H in a magnetic field of 4 and in a cavity of radius 1.5: a lower bound from the local energy, built term by term

An electron moves at distance r from a charge 1 fixed at the origin, and at distance ρ from the z axis. A magnetic field of strength 4 is parallel to z. In the symmetric gauge, and with spin left out, it adds 4²/8 times the squared distance from the axis. A hard wall confines it to r ≤ 1.5. E is the lowest level with angular momentum 0 about the z axis. In atomic units
  H = −∇²/2 + V, with V = 2ρ² − 1/r.
A large variational calculation gives E ≈ 1.08384 (computed). The task is to prove a lower bound without a basis set.

The configurations are 0 ≤ ρ ≤ r ≤ 1.5. The lowest state is unique and has no nodes, so it is a function of r and ρ. With Δ = ∇²,
  |∇r|² = 1, |∇ρ|² = 1, ∇r·∇ρ = ρ/r, Δr = 2/r, Δρ = 1/ρ.

The local energy of φ = exp(−S) is
  W = Hφ/φ = V + ΔS/2 − |∇S|²/2.
For any state ψ of this form, integration by parts gives ⟨ψ|H − W|ψ⟩ = ∫|∇ψ − ψ∇φ/φ|²/2 ≥ 0, so E ≥ inf W (Barta's inequality). Here S must be finite inside the region. It may have cusps, but no kink across a surface, which would add a delta function to W. W is concave in the coefficients of S, so optimizing them is a convex problem with one constraint for each configuration, and only a few constraints are active. Adding a multiple of f to S changes W at the rate Δf/2 − ∇S·∇f. It can raise the best bound by at most its coefficient times the sum of these rates, weighted by the active constraints' Lagrange multipliers. Limits are for ε → 0⁺. Where W diverges, the constraint is that its leading coefficient is not negative, and the rates are those of that coefficient. The rates use the printed coefficients. Multipliers and optimized values are only computed. The multipliers add up to 1, apart from those where W diverges, and negligible ones are left out. “Proved” means that W ≥ the bound, with its denominators cleared, was verified rigorously for all configurations by Bernstein subdivision. Proved bounds are rounded down, and the gaps and their percentages come from the bounds and E as printed.

Start with S = αr + β ln(2.25 − r²), for which
  W = (α − 1)/r + 2ρ² − 3β/(2.25 − r²) − 2βr²/(2.25 − r²)² − (α − 2βr/(2.25 − r²))²/2.
With β = −0.9 and α = 1, E ≥ 0.32 is proved, which leaves a gap of 0.76 to the computed E.
At the optimum, the active constraints are:
  (1) r = 0.94, ρ = 0 (along the axis): multiplier 1
  (2) r = ε, ρ = 0 (at the origin, along the axis): εW → α − 1, multiplier 1.2
Constraint (1) lies on ρ = 0, where
  W = (α − 1)/r − 12β/(9 − 4r²) − 32βr²/(9 − 4r²)² − (α − 8βr/(9 − 4r²))²/2.

Each new term comes from a scan of simple ones, with constants sized from the variational wave function. Every candidate in turn is added, with all the coefficients roughly optimized, and one is picked by how much of the gap it closes, with a penalty for a long Δf. The other candidates shown are sampled afterwards, favouring those that gain, but leaving out any that beat it or nearly tie. Pairs of the candidates shown are tried too, though some may be skipped. A pair is kept only if it looks clearly better than those tried that include the term picked and have no tiny coefficient. The search also tries dropping a term that it added earlier, or changing any constant in it. These tries are reported only when they are adopted.

Round 1. About 60 candidates are tried for a term γf, including these:
  f = rρ²/(0.2 + r), Δf = 4r/(0.2 + r) + 6ρ²/(r(0.2 + r)) − 8ρ²/(0.2 + r)² + 2rρ²/(0.2 + r)³.
  f = ρ⁴/(0.2 + r), Δf = 16ρ²/(0.2 + r) − 10ρ⁴/(r(0.2 + r)²) + 2ρ⁴/(0.2 + r)³.
  f = ρ², Δf = 4.
  f = ρ²/(r(2 + r)), Δf = 4/(r(2 + r)) − 4ρ²/(r³(2 + r)) − 4ρ²/(r²(2 + r)²) + 2ρ²/(r(2 + r)³).
With all the coefficients optimized again:
  f | rates at (1), (2) | weighted sum | best γ | bound
  rρ²/(0.2 + r) | 1.6, 0 | 1.6 | 0.47 | 0.92
  ρ⁴/(0.2 + r) | 0, 0 | 0 | no gain (meaning under about 1% of what is left to gain)
  ρ² | 2, 0 | 2 | 0.35 | 0.98
  ρ²/(r(2 + r)) | 0.72, 1 | 1.9 | 0.31 | 0.49
Keep ρ², so that S = αr + β ln(2.25 − r²) + γρ².
With γ = 0.35, β = −0.816 and α = 1, E ≥ 0.978 is proved, which leaves a gap of 0.11.
At the optimum, the active constraints are:
  (1) r = 0.46, ρ = 0.46 (perpendicular to the axis): multiplier 0.68
  (2) r = 0.8, ρ = 0 (along the axis): multiplier 0.26
  (3) r = 1.31, ρ = 1.31 (perpendicular to the axis): multiplier 0.06
  (4) r = ε, ρ = 0 (at the origin, along the axis): εW → α − 1, multiplier 0.13
Constraint (1) lies on r = ρ, where
  W = (α − 1)/ρ + 2γ + 2ρ² − 12β/(9 − 4ρ²) − 32βρ²/(9 − 4ρ²)² − (α + 2γρ − 8βρ/(9 − 4ρ²))²/2.

Round 2. About 60 candidates are tried for a term δf, including these:
  f = rρ²/(0.5 + r²), Δf = 4r/(0.5 + r²) + 6ρ²/(r(0.5 + r²)) − 18rρ²/(0.5 + r²)² + 8r³ρ²/(0.5 + r²)³.
  f = ρ²/r, Δf = 4/r − 4ρ²/r³.
  f = ρ⁴, Δf = 16ρ².
  f = ρ⁶, Δf = 36ρ⁴.
With all the coefficients optimized again:
  f | rates at (1), (2), (3), (4) | weighted sum | best δ | bound
  rρ²/(0.5 + r²) | 0.52, 1.4, −6.4, 0 | 0.33 | 0.12 | 0.999
  ρ²/r | −1.7, 2.5, −5.9, 2 | −0.6 | −0.0035 | 0.983
  ρ⁴ | 1.0, 0, −40, 0 | −1.7 | −0.025 | 1.012
  ρ⁶ | 0.60, 0, −84, 0 | −4.6 | −0.013 | 1.015
Keep ρ⁶, so that S = αr + β ln(2.25 − r²) + γρ² + δρ⁶.
With δ = −0.013, γ = 0.35, β = −0.88 and α = 1, E ≥ 1.013 is proved, which leaves a gap of 0.071.
At the optimum, the active constraints are:
  (1) r = 0.55, ρ = 0.55 (perpendicular to the axis): multiplier 0.61
  (2) r = 0.86, ρ = 0 (along the axis): multiplier 0.3
  (3) r = 1.24, ρ = 1.03 (at 56° to the axis): multiplier 0.09
  (4) r = ε, ρ = 0 (at the origin, along the axis): εW → α − 1, multiplier 0.62

Round 3. About 60 candidates are tried for a term ηf, including these:
  f = r²/(0.2 + r²), Δf = −10(5r² − 3)/(1 + 5r²)³.
  f = ρ⁴/(0.2 + r)², Δf = 16ρ²/(0.2 + r)² − 20ρ⁴/(r(0.2 + r)³) + 6ρ⁴/(0.2 + r)⁴.
  f = ρ²/(0.1 + ρ²), Δf = 4/(0.1 + ρ²) − 12ρ²/(0.1 + ρ²)² + 8ρ⁴/(0.1 + ρ²)³.
  f = r³, Δf = 12r.
  f = ρ²/(0.2 + r), Δf = 4/(0.2 + r) − 6ρ²/(r(0.2 + r)²) + 2ρ²/(0.2 + r)³.
  f = rρ²/(0.2 + r).
With all the coefficients optimized again:
  f | rates at (1), (2), (3), (4) | weighted sum | best η | bound
  r²/(0.2 + r²) | −1.2, −0.81, −0.79, 0 | −1.0 | −0.018 | 1.032
  ρ⁴/(0.2 + r)² | −0.18, 0, −3.1, 0 | −0.39 | −0.018 | 1.020
  ρ²/(0.1 + ρ²) | −1.9, 20, −0.74, 0 | 4.8 | 0.00060 | 1.016
  r³ | 1.60, 0.718, −13.7, 0 | −0.042 | no gain
  ρ²/(0.2 + r) | −1.3, 1.9, −2.9, 0 | −0.48 | −0.032 | 1.024
  rρ²/(0.2 + r) | 0.193, 1.62, −5.68, 0 | 0.093 | 0.16 | 1.024
Keep r²/(0.2 + r²), so that S = αr + β ln(2.25 − r²) + γρ² + δρ⁶ + ηr²/(0.2 + r²).
With η = −0.02, δ = −0.014, γ = 0.354, β = −0.872 and α = 1.005, E ≥ 1.031 is proved, which leaves a gap of 0.053.

So far, S = 1.005r − 0.872 ln(2.25 − r²) + 0.354ρ² − 0.014ρ⁶ − 0.02r²/(0.2 + r²)
gives E ≥ 1.031. The gap is 6.9% of the first one. Optimized, all the terms give 1.032, and leaving out one that was added earlier would give:
  without ρ²: 0.34
  without ρ⁶: 0.998

The search went further. Those steps are left out, as each gained little or was not proved, but they did lead to a better bound. The best one proved is E ≥ 1.043, which leaves a gap of 0.041, and comes from
  S = r − 0.948 ln(2.25 − r²) + 0.358ρ² − 0.017ρ⁶ − 0.022r²/(0.2 + r²) − 0.01ρ³/(0.2 + r)² − 0.03r³.